A waveguide of width 4 with two bulges

x | 0 | 4 | 6 | 8 | 9 | 15 | 17 | 19 | 25 | 27 | 31
ceiling | 4 | 5 | 6 | 2 | 3 | 5 | 7 | 4 | 2 | 2 | 3
floor | 0 | −2 | −1 | −2 | −1 | −2 | −1 | −2 | −1 | −2 | −1

Two hard walls run straight between these heights, and level beyond them. Bound the eigenvalues λₙ of −∇² below the continuum.

Bounds are rounded outwards (lower ones down, upper ones up), and all levels with the potential V are rounded down. Gaps and percentages come from the printed numbers.

The continuum's edge is π²/16 = 0.6168503. A cross-section of width w costs at least V = π²/w², so the lowest level of −f″ + Vf is a lower bound. Trial states f(x) times the local transverse ground state instead see W = V + (π²(a² + ab + b²)/3 + (a − b)²/4)/w², where a and b are the floor's and ceiling's slopes. So every level of −f″ + Wf is an upper bound (Born–Huang).

x | w | a, b | Ww²
0 to 4 | 4 to 7 | −1/2, 1/4 | 17π²/16 + 9/64 = 10.63
4 to 6 | 7 | 1/2, 1/2 | 5π²/4 = 12.34
6 to 8 | 7 to 4 | −1/2, −2 | 11π²/4 + 9/16 = 27.70
8 to 9 | 4 | 1, 1 | 2π² = 19.74
9 to 15 | 4 to 7 | −1/6, 1/3 | 37π²/36 + 1/16 = 10.21
15 to 17 | 7 to 8 | 1/2, 1 | 19π²/12 + 1/16 = 15.69
17 to 19 | 8 to 6 | −1/2, −3/2 | 25π²/12 + 1/4 = 20.81
19 to 25 | 6 to 3 | 1/6, −1/3 | 37π²/36 + 1/16 = 10.21
25 to 27 | 3 to 4 | −1/2, 0 | 13π²/12 + 1/16 = 10.75
27 to 31 | 4 | 1/4, 1/4 | 17π²/16 = 10.49

At the energy edge − κ², the solution that decays on the left starts with f′/f = κ. By Sturm, a level lies lower exactly if f has a node or ends with f′/f < −κ. In unit steps, integrate with each step's least V at κ = 0.61, and with its largest W at κ = 0.48. The integration carries unrounded values.

to x | w there | least V | f′/f | largest W | f′/f
1 | 19/4 | 0.437 | 0.503 | 0.664 | 0.510
2 | 11/2 | 0.326 | 0.391 | 0.471 | 0.396
3 | 25/4 | 0.253 | 0.287 | 0.351 | 0.257
4 | 7 | 0.201 | 0.188 | 0.272 | 0.109
5 | 7 | 0.201 | 0.121 | 0.252 | −0.029
6 | 7 | 0.201 | 0.069 | 0.252 | −0.175
7 | 11/2 | 0.201 | 0.023 | 0.916 | 0.326
8 | 4 | 0.326 | 0.100 | 1.731 | 1.038
9 | 4 | 0.617 | 0.397 | 1.234 | 0.938
10 | 9/2 | 0.487 | 0.454 | 0.638 | 0.627
11 | 5 | 0.395 | 0.417 | 0.504 | 0.462
12 | 11/2 | 0.326 | 0.353 | 0.408 | 0.331
13 | 6 | 0.274 | 0.283 | 0.337 | 0.211
14 | 13/2 | 0.234 | 0.212 | 0.284 | 0.085
15 | 7 | 0.201 | 0.138 | 0.242 | −0.061
16 | 15/2 | 0.175 | 0.059 | 0.320 | −0.138
17 | 8 | 0.154 | −0.033 | 0.279 | −0.291
18 | 7 | 0.154 | −0.130 | 0.425 | −0.355
19 | 6 | 0.201 | −0.201 | 0.578 | −0.263
20 | 11/2 | 0.274 | −0.214 | 0.337 | −0.428
21 | 5 | 0.326 | −0.170 | 0.408 | −0.705
22 | 9/2 | 0.395 | −0.033 | 0.504 | −1.843
23 | 4 | 0.487 | 0.198 | 0.638 | node
24 | 7/2 | 0.617 | 0.450 | 0.833 | –
25 | 3 | 0.806 | 0.670 | 1.134 | –
26 | 7/2 | 0.806 | 0.731 | 1.195 | –
27 | 4 | 0.617 | 0.643 | 0.878 | –
28 | 4 | 0.617 | 0.620 | 0.655 | –
29 | 4 | 0.617 | 0.613 | 0.655 | –
30 | 4 | 0.617 | 0.611 | 0.655 | –
31 | 4 | 0.617 | 0.610 | 0.655 | –

The first ends above −0.61 with no node, so no level is below 0.2447. The second has a node, so λ₁ ≤ 0.3865. These and finer steps give these levels, where with V only the first is a bound:

step | levels with V | with W
1 | 0.2530, 0.3114, 0.4329, 0.5490 | 0.3847, 0.4622, 0.5693
1/4 | 0.2669, 0.3298, 0.4555, 0.5798 | 0.3611, 0.4298, 0.5341
1/32 | 0.2714, 0.3360, 0.4625, 0.5892 | 0.3549, 0.4218, 0.5245

Cutting off a lead 1.5 widths down with a Robin wall of coefficient κ leaves a tail that costs at least its threshold minus κ². So λₙ is at least the smaller of that and the cut region's n-th level, which finite elements bound by Lehmann–Goerisch. The same functions, with tails that decay at the rate κ, give upper bounds. Binding is the edge minus the upper bound.

n | κ | lower | upper | binding/edge | gap/binding
1 | 0.5553 | 0.308339 | 0.308342 | 50.0% | 0.00097%
2 | 0.4803 | 0.386024 | 0.386034 | 37.4% | 0.0043%
3 | 0.3574 | 0.489055 | 0.489059 | 20.7% | 0.0031%

Neumann cuts at x = 0 and 31 leave level 4 at or above 0.6410, so exactly three levels lie below the edge. Of the binding energies of the first three, in steps of 1/32, V gives 112%, 122% and 121%, and W gives 85%, 85% and 72%. The stepped V also has one spurious level.